Weighted clusters for the SU(3) Heisenberg model on the J₁–J₂ triangular lattice, J = (1, 0.6)

SU(3) spins, each with three colours, sit on the infinite J₁–J₂ triangular lattice. Its 2D cell has one site (A), and A(1,0) is A shifted by (1,0) cells. Each cell's six bonds form two symmetry classes:
class 1, J₁ = 1: A–A(1,0), A–A(0,1), A–A(1,−1) (first neighbours, making a connected net)
class 2, J₂ = 0.6: A–A(1,1), A–A(2,−1), A–A(1,−2) (second neighbours, making separate nets)
H = Σ J Pᵢⱼ counts each bond once. Pᵢⱼ swaps two sites' colours. Bound the ground-state energy per site, e.

Bounds are rounded outwards (lower ones down, upper ones up). Unless stated otherwise, gaps and percentages come from the printed numbers.

Let p₁, p₂ be the means of ⟨P⟩ over each class. Then e = 3p₁ + 1.8 p₂. The contents of Young diagrams with at most three rows show 6p₁ ≥ −2 on a six-arm star (A, A(1,0), A(−1,0), A(0,1), A(0,−1), A(1,−1), A(−1,1)) and 6p₁ + 6p₂ ≥ −2 on a twelve-arm star. Multiplying by 0.2 and 0.3 and summing gives e ≥ −1.0000.

Any state bounds e from above. These repeat a unit along the given cell vectors, perhaps with commuting or disjoint gates on top, so that interval arithmetic can evaluate them on the infinite lattice.
optimized unit | repeated by | e ≤
four unentangled spins | (2,0) (0,2) | 0.5334
one 10-site and one 6-site cluster | (4,−4) (2,2) | 0.2126
one 10-site and one 6-site cluster joined by five 3-site gates | (4,−4) (2,2) | 0.1297

For Anderson's cluster bound, spread one cell's total couplings, 3 for p₁ and 1.8 for p₂, over the matching terms in a cluster, to make an operator W. Averaged over its symmetry copies, ⟨W⟩ = e in the ground state, so e ≥ λ for its lowest eigenvalue λ. The weights can be tuned, and other terms added with weights that cancel over equivalent places, since neither changes that average. These are five of 38 clusters tried with tuned weights, each the best trade-off of bound and simplicity in its size range, except II, picked as a weaker contrast:
I, A with four of its twelve neighbours: A, A(−1,0), A(0,−1), A(−1,1), A(1,0)
II, a class-2 triangle with three of its 22 neighbours: A, A(1,1), A(−1,2), A(1,0), A(−1,1), A(0,2)
III, A with six of its twelve neighbours: A, A(−1,0), A(0,−1), A(−1,1), A(1,0), A(−1,−1), A(−2,1)
IV, a class-1 triangle with six of its 18 neighbours: A, A(1,0), A(0,1), A(1,1), A(1,−1), A(2,0), A(2,−1), A(−1,0), A(−1,2)
V, A with ten of its twelve neighbours: A, A(−1,0), A(0,−1), A(−1,1), A(1,0), A(0,1), A(1,−1), A(−1,−1), A(−2,1), A(1,−2), A(−1,2)

The table has certified lower bounds on e, with the number of free weights in brackets. The gap is from a row's best bound to the best trial state's energy, relative to 1.4703, that state's depth below the infinite-temperature energy 1.6.
cluster | sites | bonds by class | equal weights | tuned weights | added pair terms | added three-site terms | gap | seconds
I | 5 | 6+3 | −1.7179 | −1.3277 (4) | none free | −1.3261 (6) | 99% | 0.1
II | 6 | 6+6 | −2.5662 | none free | none free | none free | 183% | <0.1
III | 7 | 10+6 | −1.3389 | −1.0641 (8) | −1.0637 (9) | −0.9984 (21) | 77% | 0.4
IV | 9 | 14+10 | −1.0504 | −0.8090 (11) | −0.7690 (15) | −0.7315 (45) | 59% | 2
V | 11 | 20+13 | −0.9606 | −0.5040 (17) | −0.4961 (25) | not run | 43% | 18
On V, tuned weights close 42% of the gap from −0.9606 and added pair terms 0.72%. The 5 sites of I beat the 6 of II by 1.2401.

Number the sites of IV from 1 to 9. Each row's terms share its weight evenly.
for | terms | equal weight | mean in a ground state of that W | tuned weight
p₁ | 1–2, 2–3 | 3/7 | −0.089 | 0.62
p₁ | 1–3 | 3/14 | 0.577 | 0.481
p₁ | 1–5, 3–4 | 3/7 | −0.519 | 0.633
p₁ | 1–8, 3–9 | 3/7 | −0.657 | 0.456
p₁ | 2–4, 2–5 | 3/7 | 0.336 | 0.327
p₁ | 2–6, 2–7 | 3/7 | −0.816 | 0.225
p₁ | 4–6, 5–7 | 3/7 | 0.221 | 0.208
p₁ | 6–7 | 3/14 | −0.639 | 0.05
p₂ | 1–4, 3–5 | 0.36 | −0.073 | 0.608
p₂ | 1–7, 3–6 | 0.36 | 0.108 | 0.39
p₂ | 1–9, 3–8 | 0.36 | −0.170 | 0.441
p₂ | 4–7, 5–6 | 0.36 | 0.028 | 0.174
p₂ | 4–9, 5–8 | 0.36 | −0.959 | 0.187
Equal weights let p₁ be −0.816 on 2–6 but 0.577 on the equivalent 1–3. Tuning gives these two terms the weights 0.11 and 0.48, and both means become −0.183 in a mixture of the tuned W's lowest states. For the Young diagrams [3,3,3], [4,3,2], [5,2,2], [5,3,1], [4,4,1], W's lowest levels are −0.8092, −0.8087, −0.7372, −0.5225, −0.4635, and no other sector goes below the least of them. With these rounded weights, interval Cholesky factorization proves W ≥ −0.8092, so e ≥ −0.8092. The table's −0.8090 comes from a separate certificate, with the weights tuned to seven decimals.

That optimum still tells apart operators that the lattice makes equivalent. Added terms equalize the sets (a) and (b) in turn.
set | added terms | mean just before its turn | weight
(a) | P on 1–6, 3–7 | 0.965 | 0.217
(a) | P on 2–8, 2–9 | 0.748 | −0.394
(a) | P on 4–5 | 0.864 | 0.208
(a) | P on 8–9 | 0.301 | −0.031
(b) | P on 4–8, 5–9 | 0.203 | 0.069
(b) | P on 6–9, 7–8 | 0.073 | −0.069
The 13 earlier weights are now 0.476, 0.33, 0.533, 0.283, 0.471, 0.432, 0.345, 0.13, 0.537, 0.44, 0.312, 0.351, 0.16. With this rounding, W ≥ −0.7693, so e ≥ −0.7693, a gain of 0.0399. With unrounded weights, the two steps bring 88% and 12% of the gain. The table's −0.7690 comes from a separate certificate, with the weights tuned to seven decimals.

The best lower bound is the table's entry for V with added pair terms, whose certificate isn't printed. So −0.4961 ≤ e ≤ 0.1297, which is 0.4037 to 1.0295 below the unentangled state's 0.5334.
uncertified mean | optimum of cluster V | best trial state | difference × coefficient in e
p₁ | −0.0923 | −0.0452 | 0.1413
p₂ | −0.1218 | 0.1474 | 0.4846
The last column adds up to 0.6259, which differs from cluster V's gap of 0.6258 owing to rounding.

Retuning cluster IV, without added terms, at other values of J₂ gives these bounds, beside its uncertified means:
J₂ | e ≥ | p₁ | p₂
0 | −0.9818 | −0.33 | 0.85
0.2 | −0.7221 | −0.24 | −0.004
0.4 | −0.7444 | −0.22 | −0.07
0.8 | −0.9178 | −0.11 | −0.24
1 | −1.1112 | 0.004 | −0.37
1.4 | −1.6102 | 0.09 | −0.44
Used as a trial state at another J₂, the original ground state has energy e + (3p₂)(J₂ − 0.6), which can't be below that row's bound. Since e ≤ 0.1297, J₂ = 1.4 gives p₂ ≥ (−1.6102 − 0.1297)/2.4 ≥ −0.725 and J₂ = 0 gives p₂ ≤ (−0.9818 − 0.1297)/(−1.8) ≤ 0.618.